An infinite buckled honeycomb sheet of CaTe, with a cell of 9 bohr and model ions

The sheet has two axes of 9 bohr at 120°, and each cell holds Ca at (1/3, 2/3, 0.85) and Te at (2/3, 1/3, −0.85), given as two fractions of those axes and a height z in bohr. The atoms are clamped model ions, with Z = 2, r_c = 1.75 for Ca, and Z = 6, r_c = 1 for Te. They repel as point charges, and attract an electron by −Z[erf(2r/r_c + 2) + erf(2r/r_c − 2)]/2r. Electrons, N = 8 per cell, move in all of three-dimensional space with kinetic energy p²/2 and repulsion 1/r (atomic units). Bound the ground-state energy per cell, e, in the limit of large periodic supercells. Then do the same for a second geometry (checkerboard sheet), with N = 8. That sheet has two perpendicular axes of 7.9 bohr, and each cell holds Ca at (0, 0, 0) and Te at (1/2, 1/2, 0), given as two fractions of those axes and a height z in bohr.

Bounds are rounded outwards (lower ones down, upper ones up). Gaps, percentages and bounds on energy differences come from the printed numbers.

From below. Replace the repulsion by erf(r/s)/r with s = 1.8, which is smaller and has a positive Fourier transform. Its energy then lies above its tangent at any reference charge (Onsager). Neutralize each ion by Gaussian clouds ∝ exp(−r²/w²), with the charges Ca 2 (w = 3.6); Te 6 (w = 1.8). The electrons become independent, and a cloud of charge q adds q erf(r/√(w² + s²))/r to its ion's potential, which makes it short-ranged:

r | 0.5 | 1 | 2 | 3 | 5
Ca | 0.47 | 0.32 | −0.14 | −0.18 | −0.032
Te | 1.7 | −0.47 | −0.79 | −0.19 | −0.0066

The constants per cell are −N/(s√π) = −2.508 for the electrons' self-energy, −6.933 for the clouds', and 0.551 from the leftover repulsions Σqq′ erfc(d/√(w² + w′² + s²))/d between sites at distance d. They come from these pairs, at unrounded d:

pair | d | number per cell | energy
Ca–Te | 5.467 | 3 | 0.523
Ca–Ca | 9.000 | 3 | 0.025
Ca–Te | 10.53 | 3 | 0.002
others | – | – | 0.0006

Neumann walls can only lower the levels, so cut space at a centred slab of thickness 13. Outside it the potential exceeds −0.018, so nothing there lies below the Fermi level, −0.152. Each screened ion's potential is negative from the walls on, so adding its mirror images lowers the potential inside and makes it periodic. Those bands are certified with 1748 cosine and plane waves, where a Schur complement for the others costs 0.0038, and on 100 k-points, where concavity in k costs 0.0087. With both allowances they sum to at least −2.033, and the occupied ones, with all but the farthest waves' part of that complement, are:

band | near k = 0 | sampled range | electrons | energy
1 | −0.491 | −0.491 to −0.484 | 2 | −0.972
2 | −0.168 | −0.209 to −0.167 | 2 | −0.391
3 | −0.160 | −0.191 to −0.160 | 2 | −0.347
4 | −0.160 | −0.164 to −0.152 | 2 | −0.313
The energies total −2.023. Concavity, the farthest waves and rounding take off another 0.010.

From above. Take Bloch orbitals that vanish on the walls (1627 waves, periodic parts frozen around each of 36 k-points). Confining the electric field to the slab can only raise its energy (Thomson), which bounds the electrostatics by an Ewald sum over mirror images, whose cores only repel. The freezing damps exchange at separation r by no more than a factor 1 − (r/25)², and what lies beyond is negative and dropped.

trial state | kinetic | ions and Hartree ≤ | exchange ≤ | e ≤ | time
unpolarized | 2.810 | −9.743 | −2.022 | −8.95 | 16 s

The lower bound depends on the clouds as follows, each with its own s. The sums list the three constants in the order above, and gaps are relative to the trial state's exchange energy.

clouds | s | constants + bands | e ≥ | gap to −8.95, over 2.022 | time
points (w = 0) | 2.6 | −1.736 − 8.680 + 0.019 − 1.622 | −12.02 | 152% | 10 s
Ca 2 (w = 3.6); Te 6 (w = 1.8) | 1.8 | −2.508 − 6.933 + 0.551 − 2.033 | −10.93 | 98% | 10 s

At fixed clouds, s trades two losses, measured here in the best trial state: the dropped repulsion erfc(r/s)/r, mirror images included, and the energy of the density's fluctuations about its mean.

s | dropped repulsion | fluctuations | constants + bands | e ≥
0.81 | 0.176 | 3.70 | −5.572 − 8.041 + 0.412 − 0.377 | −13.58
1.3 | 0.450 | 1.78 | −3.472 − 7.535 + 0.467 − 0.820 | −11.36
1.8 | 0.844 | 1.00 | −2.508 − 6.933 + 0.551 − 2.033 | −10.93
2.2 | 1.22 | 0.685 | −2.052 − 6.444 + 0.640 − 3.253 | −11.11
2.7 | 1.74 | 0.454 | −1.672 − 5.865 + 0.780 − 4.863 | −11.62

The walls can also be moved in. The spreads are the electrons' uncertified rms z.

slab | potential outside ≥ | e ≥ (Neumann) | spread | e ≤ (Dirichlet) | spread
8 | −0.20 | −11.13 | some at the floor | −8.73 | 1.51
11 | −0.048 | −10.94 | 1.71 | −8.93 | 1.69
13 | −0.018 | −10.93 | 1.68 | −8.95 | 1.74

So −10.93 ≤ e ≤ −8.95, a gap of 0.248 per electron. Per cell it is 98% of the trial exchange energy and 22% of the upper bound's size. Narrowing the slab to 8 costs 0.20 below and 0.22 above, and there the proved floor outside, which is not sharp, limits the Fermi level. At s = 1.8 the two losses make up 42.6% and 50.5% of the gap, and the band sum's allowances 0.6%, which leaves 6.3% for the rest.

The second sheet. With s = 1.8 and the clouds Ca 1.1 (w = 3.5) + 0.9 (w = 3.4); Te 6 (w = 1.8), the pair terms include 0.564 from 4 Ca–Te at 5.586, 0.032 from 2 Ca–Ca at 7.900, 0.003 from 2 Te–Te at 7.900 and 0.002 from 2 Ca–Ca at 11.17. In a slab of 11, the floor outside is −0.021 and the bands fill to −0.141:

band | parity | near k = 0 | sampled range | electrons | energy
1 | even in z | −0.502 | −0.502 to −0.481 | 2 | −0.983
2 | even in z | −0.165 | −0.236 to −0.165 | 2 | −0.427
3 | even in z | −0.164 | −0.221 to −0.155 | 2 | −0.358
4 | odd in z | −0.174 | −0.174 to −0.141 | 2 | −0.315
The energies total −2.083. Concavity, the farthest waves and rounding take off another 0.014.

trial state | kinetic | ions and Hartree ≤ | exchange ≤ | e ≤ | time
unpolarized | 2.915 | −9.793 | −2.066 | −8.94 | 7 s

clouds | s | constants + bands | e ≥ | gap to −8.94, over 2.066 | time
points (w = 0) | 2.6 | −1.736 − 8.680 + 0.021 − 1.653 | −12.05 | 151% | 2 s
Ca 2 (w = 3.5); Te 6 (w = 1.8) | 1.8 | −2.508 − 6.943 + 0.624 − 2.124 | −10.96 | 98% | 1 s
Ca 1.1 (w = 3.5) + 0.9 (w = 3.4); Te 6 (w = 1.8) | 1.8 | −2.508 − 6.948 + 0.601 − 2.097 | −10.96 | 98% | 1 s

s | dropped repulsion | fluctuations | constants + bands | e ≥
0.81 | 0.184 | 3.67 | −5.572 − 8.059 + 0.431 − 0.388 | −13.59
1.3 | 0.475 | 1.75 | −3.472 − 7.552 + 0.498 − 0.862 | −11.39
1.8 | 0.896 | 0.983 | −2.508 − 6.948 + 0.601 − 2.097 | −10.96
2.2 | 1.30 | 0.668 | −2.052 − 6.458 + 0.714 − 3.351 | −11.15
2.7 | 1.87 | 0.442 | −1.672 − 5.878 + 0.896 − 5.025 | −11.68

slab | potential outside ≥ | e ≥ (Neumann) | spread | e ≤ (Dirichlet) | spread
7 | −0.22 | −11.24 | some at the floor | −8.66 | 1.30
9 | −0.066 | −10.99 | 1.55 | −8.89 | 1.45
11 | −0.021 | −10.96 | 1.52 | −8.94 | 1.54

So −10.96 ≤ e ≤ −8.94, a gap of 0.253 per electron. Per formula unit, the second energy minus the first lies between −2.01 and 1.99, though the upper bounds alone differ by 0.01.